Delsarte–Yudin bounds for 114 particles on the sphere S⁶ with the logarithmic repulsion −ln r

N = 114 classical particles lie on the unit sphere in ℝ⁷, and r is the chord between two. The energy E sums −ln r over all 6441 pairs, and E₀ is its minimum.

Bounds are rounded outwards (lower ones down, upper ones up). Gaps come from the printed bounds.

With t = x·y = 1 − r²/2, a pair has f(t) = −½ ln(2 − 2t). The zonal polynomials of S⁶ are P₁ = t, P₂ = (7t² − 1)/6, P₃ = (3t³ − t)/2, P₄ = (33t⁴ − 18t² + 1)/16, P₅ = (143t⁵ − 110t³ + 15t)/48, P₆ = (143t⁶ − 143t⁴ + 33t² − 1)/32, P₇ = (221t⁷ − 273t⁵ + 91t³ − 7t)/32, … By the addition theorem, each structure factor S_k = 1 + (1/57) Σ_pairs P_k(t) is a sum of squares. For h = Σ c_k P_k,
E = 6498 c₀ − 57 h(1) + Σ_pairs (f − h) + 57 Σ_(k≥1) c_k S_k,
so E₀ ≥ 6498 c₀ − 57 h(1) if h ≤ f and c₁, c₂, … ≥ 0.

Where should h touch f? The uniform moments are ⟨t^j⟩ = 0, 1/7, 0, 1/21, 0, 5/231, 0, … If S₁ to S_m vanished, a particle's 113 partners would have Σ t^j = 114⟨t^j⟩ − 1 = −1, 107/7, −1, 31/7, −1, 113/77, −1, … up to j = m. Rule m, the Gauss or Radau quadrature for these sums, puts w partners at each root t of a polynomial. As f's derivatives are nonnegative, its Hermite interpolant there is an h ≤ f. Each has c_k ≥ 0, and proves E₀ ≥ 57 Σ w f. The last column is the rule's own 1 + Σ w P_(m+1)(t), which no real configuration can make negative. All entries are calculated from the unrounded t and w.
m | polynomial | t (w) | f(t) | lower bound | S_(m+1)
1 | 113t + 1 | −0.009 (113) | −0.3510 | −2261 | −18
2 | (t + 1)(196t − 25) | −1 (13.67), 0.128 (99.33) | −0.6931, −0.2783 | −2116.1 | −19
3 | 371t² + 21t − 50 | −0.397 (53.52), 0.340 (59.48) | −0.5136, −0.1389 | −2037.5 | −4.8
4 | (t + 1)(225t² − 29t − 25) | −1 (2.81), −0.275 (62.89), 0.404 (47.3) | −0.6931, −0.4681, −0.08786 | −2025.76 | −4.2
5 | 237t³ + 63t² − 65t − 7 | −0.628 (17.99), −0.102 (59.72), 0.463 (35.29) | −0.5902, −0.3949, −0.03527 | −2020.42 | −0.074
6 | (t + 1)(319t³ + 81t² − 87t − 9) | −1 (0.07), −0.620 (18.4), −0.098 (59.43), 0.464 (35.11) | −0.6931, −0.5879, −0.3933, −0.03447 | −2020.38 | 3.1
At m = 7, 11t⁴ + 308t³ + 78t² − 84t − 9 has a root outside (−1, 1). Rule 6 has S₈ = 2.4, S₉ = −0.82, S₁₀ = 0.44, S₁₁ = 1.6, S₁₂ = 1.2.

For an explicit h of degree 6, round the nodes to −1, −0.6, −0.6, −0.1, −0.1, 0.5, 0.5 (doubled where h is tangent). Calculated unrounded and shown to 6 decimals, f's divided differences are
order 0: −0.693147, −0.581575, −0.581575, −0.394229, −0.394229, 0, 0
order 1: 0.278929, 0.3125, 0.374693, 0.454545, 0.657048, 1
order 2: 0.083926, 0.124387, 0.159704, 0.337504, 0.571587
order 3: 0.044956, 0.070634, 0.161636, 0.390138
order 4: 0.028531, 0.082729, 0.207729
order 5: 0.036132, 0.113636
order 6: 0.05167
h = −0.693147 + 0.278929(t + 1) + 0.083926(t + 1)(t + 0.6) + 0.044956(t + 1)(t + 0.6)² + 0.028531(t + 1)(t + 0.6)²(t + 0.1) + 0.036132(t + 1)(t + 0.6)²(t + 0.1)² + 0.05167(t + 1)(t + 0.6)²(t + 0.1)²(t − 0.5)
= −0.346614 + 0.499153t + 0.245288t² + 0.167134t³ + 0.1571t⁴ + 0.134304t⁵ + 0.05167t⁶
= −0.302973 + 0.575214 P₁ + 0.297633 P₂ + 0.180297 P₃ + 0.101222 P₄ + 0.045081 P₅ + 0.011562 P₆.
Here f − h = (t + 1)(t + 0.6)²(t + 0.1)²(t − 0.5)² f⁽⁷⁾(ξ)/5040 ≥ 0, h(1) = 0.908036 and E₀ ≥ −2020.5.

Rule 6 violates S₉ ≥ 0. Linear programs go further, with h ≤ f proved in interval arithmetic.
degree | k > 6 held at S_k ≈ 0 | nearest shells t (w) with w ≥ 0.01, uncertified | lower bound | next S_k ≤ −0.002 (k ≤ 22) | seconds
9 | 9 | −0.461 (15.05), −0.068 (54.95), 0.469 (34) | −2020.18 | – | 0.04

The best of 453 numerical descents has, numerically, 114 inequivalent sites, with t from −0.865 to 0.608. Its verified energy gives −2020.18 ≤ E₀ ≤ −2019.16. Random positions average −1941.84, so the correlation energy (the amount that the upper bound saves) is 77.32. Relative to the correlation energy, the gap is 313% at degree 1, 125% at 2, 24% at 3, 8.5% at 4, 1.6% at 5, 1.6% at 6 and 1.3% at 9.

Of the remaining gap of 1.02, Σ (f − h) supplies 70.8% (all shares are uncertified, and from unrounded values). Here the trial's pairs are assigned to the relaxed optimum's nearest shell in t:
r | partners, relaxed | partners, trial | share of gap
1.030 | 34.0 | 35.42 | 53.5%
1.462 | 54.9 | 51.18 | 13.5%
1.709 | 15.1 | 17.26 | 1.4%
1.841 | 9.00 | 9.14 | 2.4%
The S_k supply 29.2%. Forbidding P_k at degree 9 adds the last column to the relative gap. A 0 means zero within the solvers' tolerance.
k | c_k | relaxed S_k | trial S_k | share of gap | loss
1 | 0.573 | 0 | 0 | 0% | 1900%
2 | 0.290 | 0 | 3.1×10⁻⁵ | 0.1% | 271%
3 | 0.168 | 0 | 0.00046 | 0.4% | 100%
4 | 0.0839 | 0 | 0.0043 | 2.0% | 20%
5 | 0.0314 | 0 | 0.038 | 6.7% | 5.9%
6 | 0 | 0.24 | 0.88 | 0% | 0
7 | 0 | 2.7 | 2.3 | 0% | 0
8 | 0 | 2.1 | 1.2 | 0% | 0
9 | 0.00595 | 0 | 0.59 | 20.0% | 0.26%

No slack term can exceed the gap, so a ground state has every r ≥ 0.15 (by interval bounds on the last f − h; the trial's least is 0.886) and S₁ ≤ 1.02/(57c₁) ≤ 0.032, or |Σx| ≤ 2.0.